Matching powers in a factorization for a sextic potential in three dimensions

(a) A particle in three dimensions has H = −∇² + V with V = 9r⁶ + 3r⁵ + 49r⁴/4 + 2r³ − 41r²/4 − 2r (ħ²/2m = 1). E₀ is its lowest energy. Choose the factorization so as to cancel as much of V as possible. Does it give E₀ exactly?
(b) As in (a), with V = 9r⁶ + 9r⁵ + 57r⁴/4 + 6r³ − 41r²/4 − 6r.

Bounds are rounded outwards (lower ones down, upper ones up). Gaps and percentages come from the rounded numbers as printed.

(a) The ground state has no node, so work among radial states. Here ∇²ψ = ψ″ + 2ψ′/r, with weight r².

For real W(r), integrating ‖ψ′ + Wψ‖² by parts gives H = A†A + U, with A = d/dr + W and U = V + div W − W², where div W = W′ + 2W/r (it is enough to treat ψ that vanish near r = 0). As A†A ≥ 0, E₀ ≥ inf U, and a number lies under U if the difference can be written with no negative term. Take W = ar³ + br² + kr, and cancel the coefficients in U of
  r⁶: 9 − a² = 0, take a = 3
  r⁵: 3 − 2ab = 3 − 6b = 0, so b = 1/2
  r⁴: −2ak − b² + 49/4 = 12 − 6k = 0, so k = 2

With W = 3r³ + r²/2 + 2r,
  div W = 15r² + 2r + 6 and W² = 9r⁶ + 3r⁵ + 49r⁴/4 + 2r³ + 4r²
  U = 3r²/4 + 6
  U − 6 = 3r²/4 ≥ 0
so E₀ ≥ 6, though not with equality, as U isn't constant.

It pays to cancel less. For W = 3r³ + 9r²/20 + 21r/10,
  div W = 15r² + 9r/5 + 63/10 and W² = 9r⁶ + 27r⁵/10 + 5121r⁴/400 + 189r³/100 + 441r²/100
  U = 3r⁵/10 − 221r⁴/400 + 11r³/100 + 17r²/50 − r/5 + 63/10
  U − 94/15 = (r − 1/3)²[(r − 1)²(3r/10 + 99/400) + 11r/300 + 47/1800] + 19/6480 ≥ 0
so E₀ ≥ 94/15 > 6.266.

Upper bound. The mean energy of any trial state is at least E₀. The state ψ = e^(−a²r²/2) has ⟨rⁿ⁺²⟩/⟨rⁿ⟩ = (n + 3)/(2a²) and ⟨r⟩ = 2/(√π·a), and kinetic energy 3a²/2. So ⟨H⟩ = 3a²/2 + 945/(8a⁶) + 36/(√π·a⁵) + 735/(16a⁴) + 8/(√π·a³) − 123/(8a²) − 4/(√π·a), which has a minimum near a = 2.11, and a = 2 gives E₀ ≤ 6 + 945/512 + 9/(8√π) + 735/256 + 1/√π − 123/32 − 2/√π < 6.944.

So 6.266 ≤ E₀ ≤ 6.944, a gap of 7.9% of the zero-point energy (8.63). Numerically (uncertified) E₀ ≈ 6.2784. On the same scale the lower bounds 6.000 and 6.266 miss it by 3.2% and 0.14%, and the upper by 7.7%.

(b) Take W = ar³ + br² + kr, and cancel the coefficients in U of
  r⁶: 9 − a² = 0, take a = 3
  r⁵: 9 − 2ab = 9 − 6b = 0, so b = 3/2
  r⁴: −2ak − b² + 57/4 = 12 − 6k = 0, so k = 2

With W = 3r³ + 3r²/2 + 2r,
  div W = 15r² + 6r + 6 and W² = 9r⁶ + 9r⁵ + 57r⁴/4 + 6r³ + 4r²
  U = 3r²/4 + 6
  U − 6 = 3r²/4 ≥ 0
so E₀ ≥ 6, though not with equality, as U isn't constant.

Upper bound. The state ψ = e^(−a²r²/2) has ⟨rⁿ⁺²⟩/⟨rⁿ⟩ = (n + 3)/(2a²) and ⟨r⟩ = 2/(√π·a), and kinetic energy 3a²/2. So ⟨H⟩ = 3a²/2 + 945/(8a⁶) + 108/(√π·a⁵) + 855/(16a⁴) + 24/(√π·a³) − 123/(8a²) − 12/(√π·a), which has a minimum near a = 2.22, and a = 9/4 gives E₀ ≤ 243/32 + 17920/19683 + 4096/(2187√π) + 1520/729 + 512/(243√π) − 82/27 − 16/(3√π) < 6.79.

So 6.00 ≤ E₀ ≤ 6.79, a gap of 8.1% of the zero-point energy (9.75). Numerically (uncertified) E₀ ≈ 6.249. On the same scale the lower bound misses it by 2.6%, and the upper by 5.5%.